Choosing moments to bound the energy of the trivinylmethyl radical in the Hubbard model

The molecule is C₇H₉, with the SMILES [CH2]C=C(C=C)C=C. Its seven carbons, numbered in that order, have one π orbital each, and the six bonds are 1–2–3–4–5, 6–7 and 3–6. The Hamiltonian is H = −t Σ hᵢⱼ + U Σ nᵢ↑nᵢ↓, where hᵢⱼ = Σσ (c†ᵢσ cⱼσ + h.c.) hops along a bond. Here t = 1 and U = 3, so energies are in units of t.

E₀ is the lowest energy of this finite lattice model with seven π electrons. Which of 11 families of constraints raise a lower bound on it most?

Bounds are rounded outwards (lower ones down, upper ones up, after a tiny safety margin that can shift even round values), and in the table of candidates, shares between 1.5% and 2% are rounded down. Unless stated otherwise, gaps and percentages come from the printed numbers.

The Hückel levels are ±2, ±1 (twice) and 0, so seven free electrons leave an open shell, with one in the orbital at 0, at a total of −8.00. With the interaction, the best determinant found gives E₀ ≤ −3.58062, and a Lanczos vector of spin 1/2 over 1225 determinants gives E₀ ≤ −4.28759. Their difference, 0.70697, serves as the correlation energy.

A ground state chosen with total Sᶻ = ½ makes the matrix ⟨A†B⟩ positive semidefinite for A, B in any list of operators, and has ⟨A†(Σnᵢ − 7)⟩ = ⟨A†(Sᶻ − ½)⟩ = 0, so the least ⟨H⟩ under these conditions is a lower bound. The first list has 1, cᵢσ, nᵢ, nᵢ↑nᵢ↓, cᵢ↑cᵢ↓, the spins Sᵢ and their adjoints. Averaging over particle–hole conjugation and the six permutations of the atoms that preserve H leaves 52 unknown moments, and the bound is −8.00001, which up to rounding is no better than dropping the interaction. No state has the optimal moments found. They make atom 2 empty, single and double with probabilities p₀ = 0.000, p₁ = 1.000 and p₂ = 0.000, for which Cauchy–Schwarz limits √(⟨h₁₂⟩² + ⟨h₂₃⟩²) to √(8p₁)(√p₀ + √p₂) = 0.00, yet they have √(1.667² + 1.000²) = 1.94.

At atom 3 the equations of motion are
  [c₃↑, H] = −c₂↑ − c₄↑ − c₆↑ + 3n₃↓c₃↑,
  [n₃↓c₃↑, H] = 3n₃↓c₃↑ − (n₃↓c₂↑ − S⁻₃c₂↓ + c†₂↓c₃↑c₃↓) − (n₃↓c₄↑ − S⁻₃c₄↓ + c†₄↓c₃↑c₃↓) − (n₃↓c₆↑ − S⁻₃c₆↓ + c†₆↓c₃↑c₃↓).
They suggest some of these 11 candidates, each taken together with adjoints, spin-rotated images and i ↔ j:
- Hubbard operators: nᵢ↓cᵢ↑ on the 7 atoms
- bond hops: c†ᵢσ cⱼσ′ on the 6 bonds
- bond pairs: cᵢσ cⱼσ′ on the 6 bonds
- spin-dressed electrons: Sᶻᵢcⱼ↑ + S⁻ᵢcⱼ↓ on the 6 bonds
- charge-dressed electrons: nᵢcⱼ↑ on the 6 bonds
- pair-dressed holes: c†ⱼ↓cᵢ↑cᵢ↓ on the 6 bonds
- electron triples: cᵢ↑cᵢ↓cⱼ↑ on the 6 bonds
- assisted hops: Σσ (nᵢ,−σ − ½)c†ᵢσ cⱼσ on the 6 bonds
- distant spin dressings: Sᶻᵢcₖ↑ + S⁻ᵢcₖ↓ on the 6 pairs i, k two bonds apart
- distant pair dressings: c†ₖ↓cᵢ↑cᵢ↓ on the 6 pairs i, k two bonds apart
- three-site operators: the spin-½ parts of c†cc, one factor per atom, on the 6 connected triples

Each round tries every candidate left. The table gives the share of the remaining gap that it closes, and the best is kept. A row ends when its family is kept. We stop after six rounds. Figures for sets whose bounds aren't printed use unrounded values.

candidate | round 1 | round 2 | round 3 | round 4 | round 5 | round 6
Hubbard operators | 91%
bond hops | 91% | 25% | 17% | 9% | 3% | 4%
bond pairs | 64% | 0% | 0% | 4% | 2% | 1%
spin-dressed electrons | 0% | 67%
charge-dressed electrons | 70% | 36% | 24% | 49%
pair-dressed holes | 62% | 26% | 16% | 24% | 44%
electron triples | 0% | 0% | 0% | 1.8% | 1.7% | 0%
assisted hops | 62% | 0% | 1.8% | 1% | 0% | 0%
distant spin dressings | 0% | 32% | 41% | 28% | 29% | 38%
distant pair dressings | 4% | 6% | 3% | 11% | 21% | 22%
three-site operators | 0% | 14% | 48%

round | added | moments | largest block | seconds for the kept set | E₀ ≥ | gap/correlation energy
1 | Hubbard operators | 68 | 10 | 0.07 | −4.62081 | 47%
2 | spin-dressed electrons | 108 | 18 | 0.1 | −4.39751 | 16%
3 | three-site operators | 299 | 39 | 0.9 | −4.34427 | 8.0%
4 | charge-dressed electrons | 360 | 47 | 1.5 | −4.31675 | 4.1%
5 | pair-dressed holes | 427 | 55 | 2.2 | −4.30401 | 2.3%
6 | distant spin dressings | 520 | 62 | 2.9 | −4.29779 | 1.4%

The spin-dressed electrons work together with the Hubbard operators: they raise the bound by under 0.001 in round 1, but by 0.22330 in round 2. Once the Hubbard operators are in, the gain from bond hops falls from 3.378 to 0.083. Leaving one family out of the final set multiplies its gap by 3.0 (Hubbard operators), 6.3 (spin-dressed electrons), 2.6 (three-site operators), 3.2 (charge-dressed electrons), 2.0 (pair-dressed holes) and 1.61 (distant spin dressings).

Here are some uncertified moments of the optima found, beside the symmetry-averaged trial state's. Spin correlations are left out where the energy needn't fix them yet.

moment | round 1 | round 2 | round 6 | trial state
⟨n₁↑n₁↓⟩ | 0.078 | 0.091 | 0.094 | 0.096
⟨n₂↑n₂↓⟩ | 0.121 | 0.127 | 0.130 | 0.131
⟨n₃↑n₃↓⟩ | 0.128 | 0.135 | 0.142 | 0.142
⟨h₁₂⟩ | 1.325 | 1.341 | 1.367 | 1.379
⟨h₂₃⟩ | 0.939 | 0.912 | 0.881 | 0.872
⟨S₁·S₂⟩ | – | −0.438 | −0.448 | −0.452
⟨S₂·S₃⟩ | – | −0.239 | −0.188 | −0.182

The mean occupations per one-electron orbital, each rounded on its own, are:

level | round 1 | round 2 | round 6 | trial state
−2.000 | 1.939 | 1.897 | 1.896 | 1.895
−1.000 | 1.760 | 1.793 | 1.790 | 1.794
0.000 | 1.000 | 1.000 | 1.000 | 1.000
1.000 | 0.241 | 0.207 | 0.210 | 0.206
2.000 | 0.061 | 0.103 | 0.104 | 0.106

With the multipliers checked in interval arithmetic, the families kept give −4.29779 ≤ E₀ ≤ −4.28759. For other values of U, here is the bracket with the first list and Hubbard operators, and the share of it that one more family closes.

U | 1 | 2 | 4 | 8 | 16
E₀ ≤ | −6.464 | −5.235 | −3.572 | −2.044 | −1.065
E₀ ≥ | −6.537 | −5.448 | −3.980 | −2.466 | −1.344
bond hops | 16% | 26% | 22% | 14% | 7%
bond pairs | 0% | 0% | 0% | 0.2% | 0.4%
spin-dressed electrons | 65% | 67% | 66% | 66% | 66%
charge-dressed electrons | 54% | 44% | 30% | 21% | 15%
pair-dressed holes | 42% | 33% | 20% | 11% | 6%
electron triples | 0% | 0% | 0% | 0% | 0%
assisted hops | 0% | 0% | <0.1% | 0.3% | 0%
distant spin dressings | 36% | 34% | 30% | 21% | 10%
distant pair dressings | 15% | 9% | 4% | 1% | 0.1%
three-site operators | 16% | 15% | 12% | 7% | 3%